Building the Kantorovich potential of three electrons on 8 sites of a triangular lattice

A finite lattice model has three electrons, at most one per site. Along two unit vectors at 60°, the sites are A (3,0), B (0,1), C (1,1), D (2,1), E (0,2), F (1,2), G (2,2), H (1,3):

       A
  B C D
   E F G
      H

The Coulomb pair energy 60/r is rounded to w = 60, 35, 30, 23 at squared distances r² = 1, 3, 4, 7. The mean occupations are ρ = A 0.55, B 0.5, C 0.3, D 0.3, E 0.55, F 0.15, G 0.5, H 0.15. A plan is a mixture of configurations (lists of occupied sites) with these means, and V is the least mean repulsion of any plan. No quantum state with these occupations has less.

The pair energies are
   B  C  D  E  F  G  H
A 23 35 60 23 30 35 23
B    60 30 60 35 23 23
C       60 60 60 35 30
D          35 60 60 35
E             60 30 35
F                60 60
G                   60

Given any potential u on the sites, call a configuration's repulsion minus its sum of u its net energy. If c is the lowest of the 56 net energies, averaging gives V ≥ c + Σ u_i ρ_i. Start from the Hartree potential Σ_{j≠i} w_ij ρ_j, rounded: u = A 78, B 93, C 131, D 130, E 100, F 142, G 94, H 102. The lowest is BDF, with c = 125 − 93 − 130 − 142 = −240, so V ≥ −240 + 306.3 = 66.3.

If every lowest configuration has at most k electrons in a set S, but ρ(S) > k, raising u on S by δ gains δ(ρ(S) − k), until a fuller configuration ties. Each step scans many sets for an S with a large gain. It lists the configurations that are lowest, then one that ties with them soonest and its present net energy. A site written twice counts double, and is raised by 2δ.
1. S = ABCDEG has ρ = 2.7 but gets 2 from BDF. CDE has 3 there, at 155 − 131 − 130 − 100 = −206, so δ = 34. Now u = (112, 127, 165, 164, 134, 142, 128, 102), c = −308, V ≥ 90.1.
2. S = ABEFGH has ρ = 2.4 but gets at most 2 from BDF, CDE. ABF has 3 there, at 88 − 112 − 127 − 142 = −293, so δ = 15. Now u = (127, 142, 165, 164, 149, 157, 143, 117), c = −338, V ≥ 96.1.
3. S = ACDE has ρ = 1.7 but gets 1 from ABF, BDF. CEG has 2 there, at 125 − 165 − 149 − 143 = −332, so δ = 6. Now u = (133, 142, 171, 170, 155, 157, 143, 117), c = −344, V ≥ 100.3.
4. S = ABCDEH has ρ = 2.35 but gets 2 from ABF, BDF, CEG. BDE has 3 there, at 125 − 142 − 170 − 155 = −342, so δ = 2. Now u = (135, 144, 173, 172, 157, 157, 143, 119), c = −348, V ≥ 101.
5. S = ADGH has ρ = 1.5 but gets 1 from ABF, BDE, BDF, CEG. AEG has 2 there, at 88 − 135 − 157 − 143 = −347, so δ = 1. Now u = (136, 144, 173, 173, 157, 157, 144, 120), c = −349, V ≥ 101.5.
6. S = ACD has ρ = 1.15 but gets 1 from ABF, AEG, BDE, BDF, BDH, CEG, DEG. ACE has 2 there, at 118 − 136 − 173 − 157 = −348, so δ = 1. Now u = (137, 144, 174, 174, 157, 157, 144, 120), c = −350, V ≥ 101.65.
7. S = ABBCEGH has ρ = 3.05 but gets at most 3 from ABF, ACE, ACG, ADE, AEG, BDE, BDF, BDH, CDE, CEG, DEG. ABG has 4 there, at 81 − 137 − 144 − 144 = −344, so δ = 6. Now u = (143, 156, 180, 174, 163, 157, 150, 126), c = −368, V ≥ 101.95.

The lowest configurations can now be mixed into ρ, and such a plan attains the bound:
probability | configuration | repulsion | sum of u
0.25 | AEG | 23 + 35 + 30 = 88 | 456
0.15 | ABF | 23 + 30 + 35 = 88 | 456
0.15 | BDE | 30 + 60 + 35 = 125 | 493
0.15 | BDH | 30 + 23 + 35 = 88 | 456
0.1 | ACG | 35 + 35 + 35 = 105 | 473
0.1 | CEG | 60 + 35 + 30 = 125 | 493
0.05 | ACE | 35 + 23 + 60 = 118 | 486
0.05 | BCG | 60 + 23 + 35 = 118 | 486
Hence V = 0.25·88 + 0.15·88 + 0.15·125 + 0.15·88 + 0.1·105 + 0.1·125 + 0.05·118 + 0.05·118 = 101.95, which is 51.19 below the mean field, Σ_{i<j} w_ij ρ_i ρ_j ≈ 153.14. Relative to that 51.19, the gap was 70% initially, 11% after step 2, 1.9% after step 4 and 0.59% after step 6.

Other starting points would have given:
trial potential | u, rounded | lowest | V ≥ | gap
zero | 0, 0, 0, 0, 0, 0, 0, 0 | ABH | 69 | 64%
the Fermi–Amaldi potential, 2/3 of Σ_{j≠i} w_ij ρ_j | 52, 62, 88, 86, 67, 95, 63, 68 | BDH | 76.6 | 50%
the potential of ρ less the one unit of charge nearest the site (its own first) | 55, 63, 89, 88, 73, 91, 64, 56 | ABF | 88.05 | 27%